Casimir inequalities for a spin-½ Heisenberg branched chain with six sites and two pendant spins per cell

Each cell n ∈ ℤ has spins aₙ, bₙ, cₙ, dₙ, fₙ and gₙ of length ½ (ħ = 1), and

H = Σₙ [aₙ·cₙ + cₙ·fₙ + bₙ·cₙ + bₙ·dₙ + gₙ·bₙ₊₁ + dₙ·gₙ].

Bound the ground-state energy per cell, e, in exact rationals by adding angular momenta.

Bounds and percentage ranges are rounded outwards (lower ends down, upper ends up), but a fraction's decimal after ≈ is rounded to the nearest. The gap and percentages come from the printed bounds.

Averaged over n, let x = ⟨aₙ·cₙ + cₙ·fₙ⟩/2, y = ⟨bₙ·cₙ⟩, z = ⟨bₙ·dₙ + gₙ·bₙ₊₁⟩/2 and u = ⟨dₙ·gₙ⟩, so that e = 2x + y + 2z + u. A block here is two groups of spins, with one coupling inside each and one between them. The pairs in a group of total length A add up to [A(A + 1) − Σs(s + 1)]/2, and groups of lengths A ≥ B have a scalar product in [−B(A + 1), AB]. A block's lowest level, averaged over its images under the lattice's symmetries, is a linear inequality on the means, and a linear program combines these.

Single bonds give x ≥ −3/4, y ≥ −3/4, z ≥ −3/4 and u ≥ −3/4, so e ≥ −3/2 − 3/4 − 3/2 − 3/4 = −9/2 = −4.5.

Blocks of three spins:
- c₁·(a₁ + f₁) ≥ −½×(1 + 1), so x ≥ −1/2 (the last optimum had −3/4).
- c₁·(a₁ + b₁) ≥ −½×(1 + 1), so x + y ≥ −1 (was −3/2).
- b₂·(g₁ + d₂) ≥ −½×(1 + 1), so z ≥ −1/2 (was −3/4).
- d₁·(b₁ + g₁) ≥ −½×(1 + 1), so z + u ≥ −1 (was −3/2).
Then e = x + (x + y) + z + (z + u) ≥ −1/2 − 1 − 1/2 − 1 = −3. An optimal point is x = −1/2, y = −1/2, z = −1/2, u = −1/2.

Blocks of four spins:
- c₁·(a₁ + b₁ + f₁) ≥ −½×(3/2 + 1), so 2x + y ≥ −5/4 (was −3/2).
Then e = (2x + y) + z + (z + u) ≥ −5/4 − 1/2 − 1 = −11/4 = −2.75. An optimal point is x = −1/2, y = −1/4, z = −1/2, u = −1/2. Such blocks of five or six gain nothing in x, y, z and u alone.

All two-group blocks of up to six among seven consecutive spins (ordered a₁, b₁, c₁, d₁, f₁, g₁, a₂, …), with 21 unknowns, stay at −11/4.

From above, take products of blocks in which two groups at full length are coupled to their least total spin. The projection theorem gives the moments, and a bond between blocks has their product. Periods of 1 and 2 cells were searched.
- Single spins, repeated every two cells: point a₁, b₁, f₁, g₁, c₂, d₂ up and c₁, d₁, a₂, b₂, f₂, g₂ down. Then x = −1/4, y = −1/4, z = −1/4 and u = −1/4, so e ≤ −3/2 = −1.5.
- Pairs, repeated every two cells: couple b₁ with d₁ to a singlet, so that ⟨b₁·d₁⟩ = −3/4; likewise c₁ with f₁; likewise g₁ with b₂; likewise c₂ with f₂; likewise d₂ with g₂; point a₁, a₂ up. Then x = (2×0 − 2×3/4)/4 = −3/8, y = 0, z = (−2×3/4 + 2×0)/4 = −3/8 and u = (0 − 3/4)/2 = −3/8, so e ≤ −15/8 = −1.875.
- Up to five spins, repeated every two cells: couple a₁ + f₁ (spin 1) with c₁ to total spin ½, pointing up, so that, for example, ⟨a₁·c₁⟩ = −1/2, ⟨aᶻ₁⟩ = 1/3 and ⟨cᶻ₁⟩ = −1/6; likewise b₁ + g₁ with d₁, pointing up; likewise a₂ + f₂ with c₂, pointing down; likewise b₂ + g₂ with d₂, pointing down. Then x = −1/2, y = −1/18, z = (−2×1/2 − 2×1/9)/4 = −11/36 and u = −1/2, so e ≤ −13/6 ≈ −2.1667.

Numerically, weighted clusters of 13 spins certify e ≥ −2.505 (0.4 s for the best cluster tried), and a matrix-product state of bond dimension 32 certifies e ≤ −2.463 (2 s). The gap between the rational bounds −11/4 and −13/6 is 0.583, about 24% of |e| ≈ 2.463. By the numerical bounds, the rational lower bound's own error is 42 to 50% of that gap.

The matrix-product state has x = −0.4675, y = −0.2538, z = −0.4006 and u = −0.4737 (uncertified). Its excess over −11/4 is the sum of each inequality's slack times its multiplier:

inequality | slack | multiplier | product
2x + y ≥ −5/4 | 0.0612 | 1 | 0.0612
z ≥ −1/2 | 0.0994 | 1 | 0.0994
z + u ≥ −1 | 0.1257 | 1 | 0.1257

These products, from the rounded means, add up to 0.2863.

With coupling J on the u bonds, e = 2x + y + 2z + Ju. The inequalities above give:

J | optimal x, y, z, u | e ≥
0 to 2 | −1/2, −1/4, −1/2, −1/2 | −9/4 − (1/2)J
2 to 4 | −1/4, −3/4, −1/4, −3/4 | −7/4 − (3/4)J